Ground-state energy in 12 dimensions of matter with the Riesz repulsion 1/r¹⁶

Identical classical particles lie in 12 dimensions at mean density 1, with the pair energy v(r) = 1/r¹⁶. Bound e₀, the infimum of the energy per particle e over all periodic configurations, with any cell and any number of particles in it.

Bounds are rounded outwards (lower ones down, upper ones up). Gaps come from the printed bounds.

The potential is a mixture of Gaussians, v = ∫ exp(−τr²) dμ with dμ = τ⁷ dτ/Γ(8). Each is positive and has a positive transform, so it contributes at least the larger of 0 and [(π/τ)⁶ − 1]/2. So split v at τ = π into the narrow part s = Γ(8, πr²)/(Γ(8) r¹⁶) and the wide part w, with ŵ(k) = ∫₀^π (π/τ)⁶ exp(−π²k²/τ) dμ. Poisson summation gives
e = b + ½ Σ n s(r) + ½ Σ m ŵ(k),
where n is the mean number of partners at distance r, m ≥ 0 is the Bragg intensity at |k| > 0 (1 for each reciprocal vector of a lattice), and transforms use exp(−2πik·x). Both sums are nonnegative, as in Onsager's argument, so e₀ ≥ b = [ŵ(0) − w(0)]/2 ≈ (0.94132 − 0.23533)/2, which rounds down to 0.35299.

Crystals, with both sums taken over all shells and their tails bounded:
crystal | first two r (n) | ½ Σ n s | first two k (m) | ½ Σ m ŵ | e, at most
Coxeter–Todd | 1.52 (756), 1.861 (4032) | 0.2779 | 1.52 (756), 1.861 (4032) | 0.0561 | 0.6870
D₁₂⁺ | 1.414 (264), 1.732 (2048) | 0.41074 | 1.414 (264), 1.732 (2048) | 0.06620 | 0.8300
D₁₂ | 1.335 (264), 1.888 (7944) | 1.0562 | 1.059 (24), 1.498 (264) | 0.1412 | 1.5504
D₁₂* | 1.059 (24), 1.498 (264) | 4.78229 | 1.335 (264), 1.888 (7944) | 0.11854 | 5.2539
ℤ¹² | 1 (24), 1.414 (264) | 12.22155 | 1 (24), 1.414 (264) | 0.23492 | 12.8095

The sums can't both be small. For any radial Schwartz function g, Σ n g(r) − Σ m ĝ(k) = ĝ(0) − g(0), so g ≤ s and ĝ ≥ −ŵ give Cohn and Kumar's bound e₀ ≥ b + [ĝ(0) − g(0)]/2. One shell, the same in r and k, satisfies this identity for every cubic in x = πr² times e⁻ˣ if x² − 12x + 28 = 0 and n = m = eˣ/((1/3)x − 1). The larger root is x = 8.828, so r = 1.6764 and n = 3513. A cubic can thus gain at most (3513/2)(8.854×10⁻⁵ + 2.377×10⁻⁵), which rounds up to 0.198. With x = πr² and y = πk², the transform takes x, x², x³ times e⁻ˣ to 6 − y, 42 − 14y + y², 336 − 168y + 24y² − y³ times e⁻ʸ. So
g = (0.134 + 0.0238x + 0.0292x² − 0.00295x³) e⁻ˣ has
ĝ = (0.512 + 0.063y − 0.0416y² + 0.00295y³) e⁻ʸ.
Interval arithmetic proves both inequalities for this pair, which gains 0.189: e₀ ≥ 0.54.

Optimized polynomials, verified in the same way. Gaps are relative to the upper bound. The shells (uncertified) are the first with a weight over 0.001 in the relaxed optimum, the cheapest n, m ≥ 0 that obey Poisson's formula to that degree. No configuration need have them.
degree | r (n) | k (m) | lower bound | gap | seconds
3 | 1.676 (3513) | 1.676 (3513) | 0.550 | 20% | 0.06
7 | 1.611 (1930), 2.229 (6.98×10⁴) | 1.611 (1930), 2.229 (6.98×10⁴) | 0.6041 | 12% | 0.1
11 | 1.595 (1646), 2.153 (3.92×10⁴) | 1.595 (1646), 2.153 (3.92×10⁴) | 0.6187 | 9.9% | 0.1
19 | 1.589 (1551), 2.123 (3.07×10⁴) | 1.589 (1551), 2.123 (3.07×10⁴) | 0.6240 | 9.2% | 0.2
31 | 1.588 (1540), 2.119 (29679) | 1.588 (1540), 2.119 (29679) | 0.6245 | 9.1% | 0.3
So 0.6245 ≤ e₀ ≤ 0.6870.

On the Coxeter–Todd crystal, the slack n (s − g)/2 or m (ŵ + ĝ)/2 of the last g is shared as 28.4% at r = 1.52, 30.0% at r = 1.861, 0.4% at r = 2.149, 13.2% at k = 1.52, 21.9% at k = 1.861, 0.3% at k = 2.149 and 5.8% farther out.

With the g of degree 31, Σ n (s − g) is at most twice the gap of 0.0625 in any configuration at least as good as the best crystal here. For r ≤ 1.25, s − g ≥ 0.017, so a particle averages at most 7.4 partners there, where an ideal gas has 19.